Weighted clusters for a Kitaev–Γ-type model on a planar tiling (3.8²; 6.8²), K = (1, 1, 1), Γ = 0.5

Spins 1/2 with Pauli matrices σ = (X, Y, Z) sit on an infinite planar tiling with the polygons (3.8²; 6.8²) around its vertices. Its 2D cell has twelve sites (A1 to A6, B1 to B6), and B4(1,0) is B4 shifted by (1,0) cells. Each cell's 18 bonds form three symmetry classes:
class 1, K₁ = 1: x-bonds A1–A5, A3–A4; y-bonds A1–A6, A2–A3; z-bonds A2–A4, A5–A6 (making triangles)
class 2, K₂ = 1: x-bonds B1–B4(1,0), B3–B5(−1,0); y-bonds B1–B2, B3–B6; z-bonds B2–B5(0,−1), B4–B6(0,−1) (making hexagons)
class 3, K₃ = 1: x-bonds A2–B2, A6–B6; y-bonds A4–B4, A5–B5; z-bonds A1–B1, A3–B3 (making dimers)
H = Σ K σᵞᵢσᵞⱼ + Γ Σ (σᵅᵢσᵝⱼ + σᵝᵢσᵅⱼ) counts each bond once, with Γ = 0.5. Here γ is the bond's own axis, and α and β are the other two. Bound the ground-state energy per site, e.

Bounds are rounded outwards (lower ones down, upper ones up). Unless stated otherwise, gaps and percentages come from the printed numbers.

Let k₁, k₂, k₃ be the means of ⟨σᵞσᵞ⟩ over each class and g₁, g₂, g₃ those of ⟨σᵅσᵝ + σᵝσᵅ⟩ over each class. Then e = 0.5 k₁ + 0.5 k₂ + 0.5 k₃ + 0.25 g₁ + 0.25 g₂ + 0.25 g₃. A symmetry that permutes the bonds' axes permutes X, Y and Z with them, by a rotation that includes time reversal if the permutation is odd. One bond is diagonal in Bell states, with levels −1, −1, 0, 2. Term by term, e ≥ −(3/2) × 1 = −1.5000.

Any state bounds e from above. These repeat a unit along the given cell vectors, perhaps with commuting or disjoint gates on top, so that interval arithmetic can evaluate them on the infinite lattice.
optimized unit | repeated by | e ≤
twelve unentangled spins | (1,0) (0,1) | −1 + 10⁻⁶
twelve spins with 18 commuting gates exp(−iθSᶻSᶻ), one a bond, in local axes | (1,0) (0,1) | −1.0308
one 12-site cluster | (1,0) (0,1) | −1.0192
one 15-site and one 9-site cluster joined by five 4-site gates | (1,0) (1,−2) | −1.0333

For Anderson's cluster bound, spread one cell's total couplings, 6 for k₁, 6 for k₂, 6 for k₃, 3 for g₁, 3 for g₂ and 3 for g₃, over the matching terms in a cluster, to make an operator W. Averaged over its symmetry copies, ⟨W⟩ = 12e in the ground state, so e ≥ λ/12 for its lowest eigenvalue λ. The weights can be tuned, and other terms added with weights that cancel over equivalent places, since neither changes that average. These are three of 16 clusters tried with tuned weights, each the best trade-off of bound and simplicity in its size range, except II, picked as a weaker contrast:
I, A1 with its three neighbours and four further sites: A1, B1, A5, A6, B5, B6, B2, B4(1,0)
II, an octagon: A1, A6, B6, B3, A3, A2, B2, B1
III, A1 with its three neighbours and six further sites: A1, B1, A5, A6, B5, B6, B2, B4(1,0), A2, A4(1,0)

The table has certified lower bounds on e, with the number of free weights in brackets. The gap is from a row's best bound to the best trial state's energy, relative to that energy's magnitude, 1.0333.
cluster | sites | bonds by class | equal weights | tuned weights | added pair terms | gap | seconds
I | 8 | 3+2+3 | −1.0780 | −1.0609 (4) | −1.0486 (53) | 1.5% | 2
II | 8 | 2+2+4 | −1.1668 | none free | −1.1668 (4) | 13% | <0.1
III | 10 | 3+2+5 | −1.0716 | −1.0555 (6) | not run | 2.1% | 3
On I, tuned weights close 38% of the gap from −1.0780 and added pair terms 28%.

Number the sites of I from 1 to 8. Each row's terms share its weight evenly.
for | terms | equal weight | mean in a ground state of that W | tuned weight
k₁ | 1–3, 1–4 | 4 | −0.502 | 4.3
k₁ | 3–4 | 2 | −0.410 | 1.7
k₂ | 2–7, 2–8 | 6 | −0.657 | 6
k₃ | 1–2 | 2 | −0.167 | 4.7
k₃ | 3–5, 4–6 | 4 | −0.474 | 1.3
g₁ | 1–3, 1–4 | 2 | −0.373 | 2.3
g₁ | 3–4 | 1 | −0.504 | 0.7
g₂ | 2–7, 2–8 | 3 | −0.317 | 3
g₃ | 1–2 | 1 | −0.732 | 2.7
g₃ | 3–5, 4–6 | 2 | −0.503 | 0.3
Equal weights let k₃ be −0.474 on 3–5 but −0.167 on the equivalent 1–2. Tuning gives these two terms the weights 0.65 and 4.7, and both means become −0.270 in a mixture of the tuned W's lowest states. With these rounded weights, interval Cholesky factorization proves W ≥ −12.7315, so e ≥ −1.0610. The table's −1.0609 comes from a separate certificate, with the weights tuned to seven decimals.

That optimum still tells apart operators that the lattice makes equivalent. Added terms equalize the sets (a), (b) and (c) in turn, each the best of up to four tried, using four of the 49 further free weights.
set | added terms | mean just before its turn | weight
(a) | X₂Y₇, Y₂X₈ | 0.520 | 0.77
(a) | X₂Z₈, Y₂Z₇ | 0.260 | −0.77
(b) | X₁Z₄, Y₁Z₃ | −0.416 | 0.16
(b) | X₃Y₄ | −0.572 | −0.16
(c) | Z₁X₆, Z₁Y₅ | 0.091 | 0.37
(c) | Z₂X₄, Z₂Y₃ | 0.008 | −0.5
(c) | X₄Y₅, Y₃X₆ | 0.047 | 0.13
The ten earlier weights are now 4.47, 1.53, 6, 5.01, 0.99, 2.3, 0.7, 3, 2.99, 0.01. With this rounding, W ≥ −12.5927, so e ≥ −1.0494, a gain of 0.0116. With unrounded weights, the three steps bring 81%, 4% and 15% of the gain. The table's −1.0486 comes from a separate certificate, with all 53 free weights tuned to seven decimals.

The best lower bound is the table's entry for I with added pair terms, whose certificate isn't printed. So −1.0486 ≤ e ≤ −1.0333, which is 0.0333 to 0.0486 below the unentangled state's −1. Diagonalizing 12 sites with periods (1,0) (0,1) gives an uncertified −1.0348.
uncertified mean | optimum of cluster I | best trial state | difference × coefficient in e
k₁ | −0.5042 | −0.5161 | −0.0060
k₂ | −0.5859 | −0.5394 | 0.0233
k₃ | −0.2463 | −0.1730 | 0.0367
g₁ | −0.4426 | −0.4491 | −0.0016
g₂ | −0.3722 | −0.4245 | −0.0131
g₃ | −0.7066 | −0.8029 | −0.0241
The last column adds up to 0.0152, which differs from cluster I's gap of 0.0153 owing to rounding.

Retuning cluster I, without added terms, at other values of Γ gives these bounds, beside some of its uncertified means:
Γ | e ≥ | g₁ | g₂ | g₃
−0.1 | −0.8446 | 0.15 | 0.21 | 0.21
0.1 | −0.8447 | −0.14 | −0.20 | −0.25
0.3 | −0.9321 | −0.34 | −0.25 | −0.51
0.7 | −1.2202 | −0.48 | −0.39 | −0.85
0.9 | −1.4021 | −0.50 | −0.46 | −0.96
1.3 | −1.8171 | −0.51 | −0.62 | −1.09
Used as a trial state at another Γ, the original ground state has energy e + (0.5 g₁ + 0.5 g₂ + 0.5 g₃)(Γ − 0.5), which can't be below that row's bound. Since e ≤ −1.0333, Γ = 0.9 gives 0.5 g₁ + 0.5 g₂ + 0.5 g₃ ≥ (−1.4021 + 1.0333)/0.4 ≥ −0.922 and Γ = 0.3 gives 0.5 g₁ + 0.5 g₂ + 0.5 g₃ ≤ (−0.9321 + 1.0333)/(−0.2) ≤ −0.506.